Bounds on the magnetization of the infinite-U Hubbard model on a chain with four-rings, pentagons and six sites per cell at n = 2/3

Spin-½ electrons move on an infinite one-dimensional lattice with sites A, B, C, D, E and F in each cell, and the operators c are projected so that no site is doubly occupied. Each cell's bonds, with the far end's cell offset in brackets, are of four types:
  α: A–B, E–F
  β: A–F, B–E
  γ: B–D, C–F, C–A(1), D–E(1)
  δ: C–D
Each site has three bonds.

  H = −Σ_bonds t T_ij,

with T_ij = Σ_σ (c†_iσ c_jσ + h.c.) and n_i = n_i↑ + n_i↓. Here t = −1. There are n = 2/3 electrons per site, or 4 per cell. Let m be twice the total Sᶻ per site, and e(m) the lowest energy per site at that m. How large can m be in a ground state, with and without a field term −b m?

Bounds are rounded outwards (lower ones down, upper ones up), the lines' intercepts down and trial values Φ up. Percentages come from the printed numbers, and the percentage of saturation is rounded up.

Lower bounds come from Anderson's argument. In a symmetry-averaged state equivalent terms have equal means, so one cell of H − μ Σ n_i − 2bSᶻ has the same mean as any cluster operator h with the same total coefficient for each type of term. That mean is at least the lowest level of h over all particle numbers. The equivalent sites are A ~ B ~ E ~ F and C ~ D. The coefficients are optimized on the sites A0 B0 C0 D0 F0, and then on A0 B0 C0 D0 E0 F0 A1 B1 E1 F1, there with T_ij and S_i·S_j allowed on further pairs (S_i the spin at i), in 9 s a point. Sites are named by position, so B1 is site B of cell 1. Upper bounds are from matrix-product states of bond dimension up to 56. The gap between the two is given relative to the energy 0.715 that the lowest trial state gains over uncorrelated sites, filled at random. These have energy 0.

At m = 1/6, with sites numbered from 1 as listed, the coefficients on five sites, at μ = 1.78 and b = 0, round to
  h = 2 T_12 + 2 T_15 + 2 T_24 + 2 T_35 + T_34 − 2.14 n_1 − 2.49 n_2 − 2.49 n_5 − 1.78 n_3 − 1.78 n_4.
With 0, 1, 2, … electrons the lowest levels are about 0.00, −5.62, −10.26, −12.164, −12.164, −10.68. The proved minimum gives e ≥ [−12.1642 + 1.78 × 4]/6 ≥ −0.841.

At m = 5/9, the coefficients on five sites, at μ = 0.86 and b = 0.3, round to
  h = 2 T_12 + 2 T_15 + 2 T_24 + 2 T_35 + T_34 − 0.72 n_1 − 1.36 n_2 − 1.36 n_5 − 0.86 n_3 − 0.86 n_4 − 0.4 Sᶻ_1 − Sᶻ_2 − Sᶻ_5 − 0.6 Sᶻ_3 − 0.6 Sᶻ_4.
The levels are about 0.00, −4.79, −8.81, −9.235, −9.240, −6.96. The proved minimum gives e ≥ [−9.2398 + 0.86 × 4 + 0.3 × 10/3]/6 ≥ −0.800.

The table's other lower bounds, including all those on 10 sites, come from separate certificates that are not shown. Unless stated otherwise, what follows uses the better lower bound in each row. Full polarization is m = 2/3. Each certificate holds at every m, as a line of slope b below e(m).
m | lower bound, 5 sites | lower bound, 10 sites | upper bound | gap | the better bound's line
0 | −0.841 | −0.736 | −0.715 | 2.9% | −0.736
1/6 | −0.841 | −0.735 | −0.694 | 5.7% | −0.739 + 0.019m
1/3 | −0.841 | −0.723 | −0.686 | 5.2% | −0.767 + 0.13m
4/9 | −0.832 | −0.706 | −0.665 | 5.7% | −0.791 + 0.19m
1/2 | −0.816 | −0.695 | −0.661 | 4.8% | −0.802 + 0.213m
5/9 | −0.800 | −0.681 | −0.645 | 5.0% | −0.831 + 0.27m
2/3 | −0.765 | −0.648 | −0.617 | 4.3% | –
At full polarization any large enough b will do, so no line is listed.

Without a field, no line may lie above a trial energy at the ground state's m. Here the state with m = 0 reaches −0.715, so m ≤ (−0.715 + 0.767)/0.13 ≤ 0.40. That is 60% of saturation at most. By convexity and spin reversal e(0) is the minimum, so full polarization costs at least −0.648 + 0.715 = 0.067 and at most −0.617 + 0.736 = 0.119 per site. To beat the state with m = 1/3, saturation needs b ≥ (−0.648 + 0.686)/(1/3) ≥ 0.114.

In a field, m minimizes e − bm. A line a + sm and a trial value Φ of e − bm then require a + (s − b)m ≤ Φ.
  At b = 0.06 the state with m = 0 reaches −0.715, so m ≤ (−0.715 + 0.831)/(0.27 − 0.06) ≤ 0.56.
  At b = 0.1 the state with m = 1/3 reaches −0.719, so m ≤ (−0.719 + 0.831)/(0.27 − 0.1) ≤ 0.66.
  At b = 0.16 the state with m = 1/2 reaches −0.741, so m ≥ (−0.741 + 0.736)/(0 − 0.16) ≥ 0.03.
  At b = 0.22 the state with m = 1/2 reaches −0.771, so m ≥ (−0.771 + 0.739)/(0.019 − 0.22) ≥ 0.15.

Convexity also brackets the field that holds a given m between chords (lower limits under 0.01 are left out):
  m = 1/6: b ≤ (−0.661 + 0.735)/(1/3) ≤ 0.23
  m = 1/3: b ≤ (−0.617 + 0.723)/(1/3) ≤ 0.32
  m = 4/9: b ≥ (−0.706 + 0.715)/(4/9) ≥ 0.02 and b ≤ (−0.617 + 0.706)/(2/9) ≤ 0.41
  m = 1/2: b ≥ (−0.695 + 0.715)/0.5 ≥ 0.04 and b ≤ (−0.617 + 0.695)/(1/6) ≤ 0.47
  m = 5/9: b ≥ (−0.681 + 0.715)/(5/9) ≥ 0.06 and b ≤ (−0.617 + 0.681)/(1/9) ≤ 0.58